12 repelling beads joined by 18 springs

Classical beads a to l move in three dimensions. Each of the springs ab, bc, bi, bk, cd, ck, cl, de, df, dl, fg, fj, fl, gh, gi, gj, ij, ik has the energy r²/2, and each of the 66 pairs of beads adds 1/r, r being their distance. Springs can cross. Enclose the lowest energy E₀.

Bounds are rounded outwards (lower ones down, upper ones up), the best c down, and energies in other dimensions up. Unless stated otherwise, gaps come from the printed bounds.

For any w > 0, 1/r ≥ m(w) − wr²/2 with m = (3/2)w^(1/3), and equality at w = 1/r³. Giving each pair a weight w leaves Σ m(w) plus a quadratic form in the positions, with the matrix Ω = L − L(w), where L is the springs' graph Laplacian and L(w) that of the weights. So Ω ⪰ 0 proves E₀ ≥ Σ m(w).

Equal weights. The degrees are 1, 4, 4, 4, 1, 4, 4, 1, 4, 3, 3, 3, and det(λ − L) = λ(λ³ − 12λ² + 41λ − 32)(λ⁴ − 12λ³ + 47λ² − 65λ + 24)². Its lowest nonzero root, 0.57466, must cover the eigenvalue 12w of L(w), so w = 0.04788 (rounded down) and E₀ ≥ 35.94.

Paths. There are 18, 24, 18, 6 pairs at graph distances D = 1, 2, 3, 4. Try w = c/D³. By Cauchy–Schwarz a pair's r² is at most D times the sum of r² along a shortest path, so it loads each spring there by c/D², shared equally among such paths. The loads, divided by c, are
bc bi cd df fg gi: 1 + (7/2)/4 + (9/2)/9 + 2/16 = 2.5
ab de gh: 1 + 3/4 + 4/9 + 3/16 = 2.3819
ck cl fj fl ij ik: 1 + (5/2)/4 + (5/2)/9 + (1/2)/16 = 1.934
bk dl gj: 1 + 1/4 = 1.25
Loads up to 1 keep Ω ⪰ 0, so c ≈ 0.4000. The unrounded c gives m ≈ 1.1052, 0.5526, 0.3684, 0.2763 and E₀ ≥ 41.44. Testing Ω directly allows c = 0.4826, for 44.12.

Free weights. E is convex in the Gram matrix of the beads, so its minimum in 11 dimensions is easy to find, and its unrounded distances give the best w, here rounded down.
pairs | D | r | w | m | r in 3D
ab de gh | 1 | 1.364 | 0.394 | 1.09966 | 1.36
bc bi cd df fg gi | 1 | 1.490 | 0.302 | 1.00638 | 1.49
bk dl gj | 1 | 0.958 | 1.13 | 1.56237 | 0.95–0.96
ck cl fj fl ij ik | 1 | 1.242 | 0.522 | 1.20776 | 1.24
ac ai ce ef fh hi | 2 | 2.690 | 0.0513 | 0.55735 | 2.69–2.70
ak el hj | 2 | 2.179 | 0.0967 | 0.68849 | 2.17–2.18
bd bg dg | 2 | 2.906 | 0.0407 | 0.51597 | 2.84–2.94
bj bl dj dk gk gl | 2 | 2.507 | 0.0634 | 0.59812 | 2.47–2.62
cf ci fi | 2 | 1.873 | 0.152 | 0.80052 | 1.87–1.88
jk jl kl | 2 | 2.246 | 0.0883 | 0.66795 | 2.10–2.29
ad ag be bh dh eg | 3 | 4.132 | 0.0141 | 0.36238 | 4.02–4.18
aj al ej ek hk hl | 3 | 3.732 | 0.0192 | 0.40166 | 3.68–3.91
bf cg di | 3 | 2.740 | 0.0485 | 0.54702 | 2.74–2.75
cj fk il | 3 | 2.338 | 0.0782 | 0.64145 | 2.33–2.34
ae ah eh | 4 | 5.250 | 0.0069 | 0.28557 | 5.04–5.33
af ch ei | 4 | 4.075 | 0.0147 | 0.36745 | 4.08
Ω has the diagonal 0.312, 1.587, 1.804, 1.587, 0.312, 1.804, 1.587, 0.312, 1.804, 0.309, 0.309, 0.309, and exact elimination finds only the positive pivots 0.312, 0.409, 0.920, 1.18, 0.04, 0.223, 0.707, 0.005, 0.05, 0.002, 0.002. So E₀ ≥ 46.331. Weights of 14 digits (0.01 s) give 46.359, and with the best of 150 descents in 3D,
46.359 ≤ E₀ ≤ 46.371.

Relative to the upper bound, the gap is 22% with equal weights, 11% with paths, 4.9% with the best c and 0.026% with free weights. The relaxed optimum spans 4 dimensions (numerically), with Σx² = 21.3, 21.3, 0.968, 0.968 along its principal axes. The trial has Σx² = 22.0, 20.7, 1.93. Of the gap, from unrounded values, 7.8% is the quadratic form Ω, and the tangents lose 92.2%, led by the rows of jk (31.2%), bj (25.2%) and aj (18.5%). The best energies found in 1D (65.434) and in 2D (46.799) obey the same bound.